A biaxial molecular magnet of spin 4 in a field along its easy axis: bounds from sums of squares

A giant spin has the anisotropy D S_z² + E′(S_x² − S_y²), with D = 1 and E′ = −0.3, so that x is its easy axis and z its hard one. The Zeeman field is (8, 0, 0). On the 9 states of S = 4, with [S_x, S_y] = iS_z,
H = −0.3 S_x² + 0.3 S_y² + S_z² − 8 S_x.
Bound the lowest eigenvalue E.

Bounds are rounded outwards (lower ones down, upper ones up). Gaps and percentages come from the printed numbers, unless stated otherwise.

A coherent state along the unit vector n has ⟨S_x²⟩ = 14 n_x² + 2, so ⟨H⟩ = −4.2 n_x² + 4.2 n_y² + 14 n_z² − 32 n_x + 2. At n = (1, 0, 0), E ≤ −34.200. At the unrounded minimum the curvatures of ⟨H⟩/S are 12.20 and 17.10, so harmonic fluctuations would lower its −34.2000 by (√17.10 − √12.20)²/4, to −34.3032 (uncertified). With m the projection on the unrounded best n, the states m = 3 and 2 lie 14.7 and 27.4 above m = 4, and |⟨4|H|2⟩| ≈ 1.85. Mixing m ≥ 2 gives E ≤ −34.3246 and m ≥ 0 gives E ≤ −34.3256.

Berezin–Lieb. H is an integral over coherent-state projectors, which resolve the identity, of a function found by S_x → 5 n_x and S_x² → 5·5.5 n_x² − 2.5. So E is at least that function's minimum on the sphere. The function is −8.25 n_x² + 8.25 n_y² + 27.5 n_z² − 40 n_x − 2.5. Adding 28.325 (n² − 1) and completing squares, E ≥ −2.5 − 28.325 − 20²/20.075 ≥ −50.751.

Real squares. Adding 1.2 times the Casimir S_x² + S_y² + S_z² = 20 gives H + 24 = 0.9 S_x² + 1.5 S_y² + 2.2 S_z² − 8 S_x. Completing each square, E ≥ −24 − 4²/0.9 ≥ −41.778. Equality would need the sharp values S_x ≈ 4.44, S_y = 0 and S_z = 0, against ΔS_y ΔS_z ≥ |⟨S_x⟩|/2 ≈ 2.22.

Complex squares are positive too, and bring in the commutators:
A = 0.7888 S_x − 3.1485, A†A = 0.62220544 S_x² − 4.9670736 S_x + 9.91305225,
B = 2.0888 S_z − 1.703 iS_y, B†B = 2.900209 S_y² + 4.36308544 S_z² − 3.5572264 S_x.
With 1.0888 times the Casimir,
H + 21.776 = 0.7888 S_x² + 1.3888 S_y² + 2.0888 S_z² − 8 S_x = A†A/0.7888 + B†B/2.0888 + r S_y² − 3.1485²/0.7888,
where r = 1.3888 − 1.703²/2.0888 ≈ 0.00034 > 0. So E ≥ −21.776 − 3.1485²/0.7888 ≥ −34.344.

Diagonalization gives E ≤ −34.325678, which is about 0.126 below the best coherent state's −34.2000. Gaps are shares of that 0.126. The ground state's unrounded moments give ⟨A†A/0.7888⟩ ≈ 0.015, ⟨B†B/2.0888⟩ ≈ 0.0021 and ⟨r S_y²⟩ ≈ 0.00082. The harmonic estimate is too high by 18%. The best sums of squares of polynomials of degree d in the spin give these bounds, beside the (uncertified) moments of their dual solutions. Each row has its own certificate, which isn't printed, so d = 1 can beat the rounded squares above.
d | operators | E ≥ | gap | ⟨S_x²⟩ | ⟨S_y²⟩ | ⟨S_z²⟩ | ⟨S_x⟩ | time
1 | 4 | −34.342418 | 13% | 15.93 | 2.45 | 1.63 | 3.99 | 20 ms
2 | 9 | −34.325679 | 0.00079% | 15.94 | 2.39 | 1.67 | 3.99 | 60 ms
exact | – | −34.325679 | – | 15.94 | 2.39 | 1.67 | 3.99 | –

For other spins, with the linear terms multiplied by S/4, the energy, that scale and each method's gap are below. The row S = 4 uses the figures above, and the others unrounded ones.
S | E ≤ | scale | Berezin–Lieb | real squares | d = 1 | d = 2
2 | −7.962 | 0.0622 | 13967% | 5845% | 27% | 0.016%
4 | −34.325 | 0.126 | 13036% | 5915% | 13% | 0.00079%
8 | −142.252 | 0.252 | 12638% | 5987% | 6.6% | ≤0.01%
16 | −578.905 | 0.506 | 12425% | 6021% | 3.3% | ≤0.01%